The π population of C4 in 1,3-azaborine from energy bounds alone

1,3-Azaborine, C₄H₆BN, is the planar ring NH–CH–BH–CH–CH–CH, numbered 1 to 6 in that order. The ring atoms lie on a circle in the yz plane, with z pointing from its centre to N1 and numbers increasing from +z towards +y, and outside bonds are radial. It has N1–C2 = 1.35, C2–B3 = 1.51, B3–C4 = 1.52, C4–C5 = 1.40, C5–C6 = 1.40, C6–N1 = 1.35, N–H = 1.01, C–H = 1.09 and B–H = 1.19 Å. Ĥ is the Coulomb Hamiltonian of 6 π electrons (36 more are frozen) in 6 orbitals: π₁² π₂² π₃² of Hartree–Fock (RHF) in cc-pVDZ, and the 3 virtual π combinations closest to the STO-3G space. Its rounded integrals define a finite-basis problem, not the continuum one. Energies are in mEh, with totals counted from E(RHF) = −234.091 Eh. The Fock levels are π₁ −574 (58% on N1), π₂ −376 (45% on C5), π₃ −274 (30% on C2), π₄ 186 (28% each on C2 and C4), π₅ 270 (34% on C5) and π₆ 463 (37% on B3). Percentages are uncertified weights of orbitals on atoms and, below, of vectors in excitations i → a of the RHF determinant (only the largest are listed).

ψ is the lowest of 175 ¹A′ states (in Cs), and A is the π population of C4, the number of electrons in its atomic orbital. Operators are projected on these states. Atomic orbitals are the valence STO-3G functions, projected on the active orbitals and Löwdin-orthogonalized. Enclose ⟨A⟩ in ψ from the concavity of the lowest energy of Ĥ + λA, using a sharp floor under the second level and these trial states, found anew at each λ in fixed orbitals: Ritz vectors in the Hartree–Fock determinant's Krylov spaces. Bounds are rounded outwards. Widths are taken from the printed bounds; other table entries, intermediate steps and diagnostics use unrounded values.

As exceptions, the worked example's bounds on ⟨A⟩, its δ, each λ* and ratios quoted in the text come from the printed numbers. The Ritz bound U is rounded up, and Temple's L down.

Shell by shell, RHF gives 2×0.0156 (π₁) + 2×0.2648 (π₂) + 2×0.1690 (π₃) ≈ 0.899. A's spectrum lies between A₋ = 0 and A₊ = 2. With ψ as a trial state, the lowest ¹A′ level of Ĥ + λ(A − 0.9) obeys E₀(λ) ≤ E₀(0) + λ(⟨A⟩ − 0.9). So ⟨A⟩ is enclosed by a Ritz bound U ≥ E₀(0) and Temple's L = E − σ²/(β − E) ≤ E₀(±λ), where E and σ are a trial state's mean energy and spread. β is the second level (at λ = 0, 44% π₃ → π₄) rounded down, and is proved by an untimed Cholesky factorization after lifting the lowest state. λ is in mEh.

Krylov 4 (4 functions) has U = −57.77. At λ = 50, L = −59.262 − 19.302²/(204 + 59.262) ≈ −60.68, so ⟨A⟩ ≥ 0.9 + (−60.68 + 57.77)/50 ≈ 0.84. At λ = −50, L = −60.426 − 21.518²/(192 + 60.426) ≈ −62.27, so ⟨A⟩ ≤ 0.9 + (−57.77 + 62.27)/50 ≈ 0.99.
λ | E | σ | β | L | ⟨A⟩
−200 | −92.94 | 35.6 | 150 | −98.17 | ≤ 1.11
−100 | −67.22 | 25.4 | 182 | −69.81 | ≤ 1.03
−50 | −60.43 | 21.5 | 192 | −62.27 | ≤ 0.99
−20 | −58.34 | 19.7 | 197 | −59.86 | ≤ 1.01
−10 | −57.97 | 19.3 | 198 | −59.43 | ≤ 1.07
0 | −57.77 | 18.9 | 200 | −59.17 | –
10 | −57.74 | 18.7 | 201 | −59.10 | ≥ 0.76
20 | −57.87 | 18.6 | 202 | −59.21 | ≥ 0.82
50 | −59.26 | 19.3 | 204 | −60.68 | ≥ 0.84
100 | −64.89 | 23.7 | 203 | −66.99 | ≥ 0.80
200 | −88.52 | 40.7 | 169 | −94.96 | ≥ 0.71

Summed over excited states, the uncertified curvature −E₀″(0) is χ = 2×0.230²/281 (31% π₃ → π₄) + 2×0.235²/412 (28% π₂ → π₅) + 2×0.196²/421 (36% π₂ → π₅) + 2×0.246²/537 (19% π₃² → π₄ π₅) + … ≈ 0.00172. If the uncertainty δ = U − L(0) = 1.40 and χ stayed constant, ±λ would give a width of 2δ/λ + χλ, which is least, 0.14, at λ* = √(2.80/0.00172) ≈ 40. Of the actual 0.15, rounding aside, about 58% comes from curvature, 34% from the errors of L and the rest from the error of U. Upper bounds E cannot replace L: doing so at λ = ±1 would claim [0.91077, 0.91242], and miss the true 0.91279.

For each trial space, trying round λ in a range set by λ*, the excitation gap and A's spread, and with the width in units of 0.0140, the distance from RHF's 0.8988 to the uncertified true 0.9128:
trial | dimension | ms each | δ | λ* | best λ tried | lower | upper | width
RHF | 1 | <0.1 | 230 | 520 | ±200 | A₋ | A₊ | 140
Krylov 2 | 2 | 0.3 | 27 | 180 | ±100 | 0.53 | 1.34 | 58
Krylov 4 | 4 | 0.5 | 1.4 | 40 | ±50 | 0.84 | 0.99 | 11
Krylov 6 | 6 | 0.7 | 0.11 | 11 | ±10 | 0.893 | 0.934 | 2.9
Krylov 8 | 8 | 0.9 | 0.0041 | 2.2 | ±2 | 0.9090 | 0.9167 | 0.55
Krylov 12 | 12 | 1 | 5.7×10⁻⁵ | 0.26 | ±0.2 | 0.91233 | 0.91326 | 0.066

From Krylov 4 to Krylov 12, δ shrinks 25000-fold and the width 160-fold. The RHF value, 0.898789, is first excluded by Krylov 8, and Krylov 12 proves that correlation in this space raises ⟨A⟩ by 0.01354 to 0.01448. Of the uncertified shift, 0.0140, changes of occupation (chiefly π₁ −0.025, π₂ −0.052, π₃ −0.072, π₄ +0.081 and π₅ +0.047) supply 0.0030. The other 0.0110 is off-diagonal, A_pq times the density matrix, with its largest terms from π₂–π₄ (2×0.273×0.0134 ≈ 0.0073), π₁–π₄ (2×0.0663×(−0.0136) ≈ −0.0018) and π₅–π₆ (2×0.0827×0.0106 ≈ 0.0018).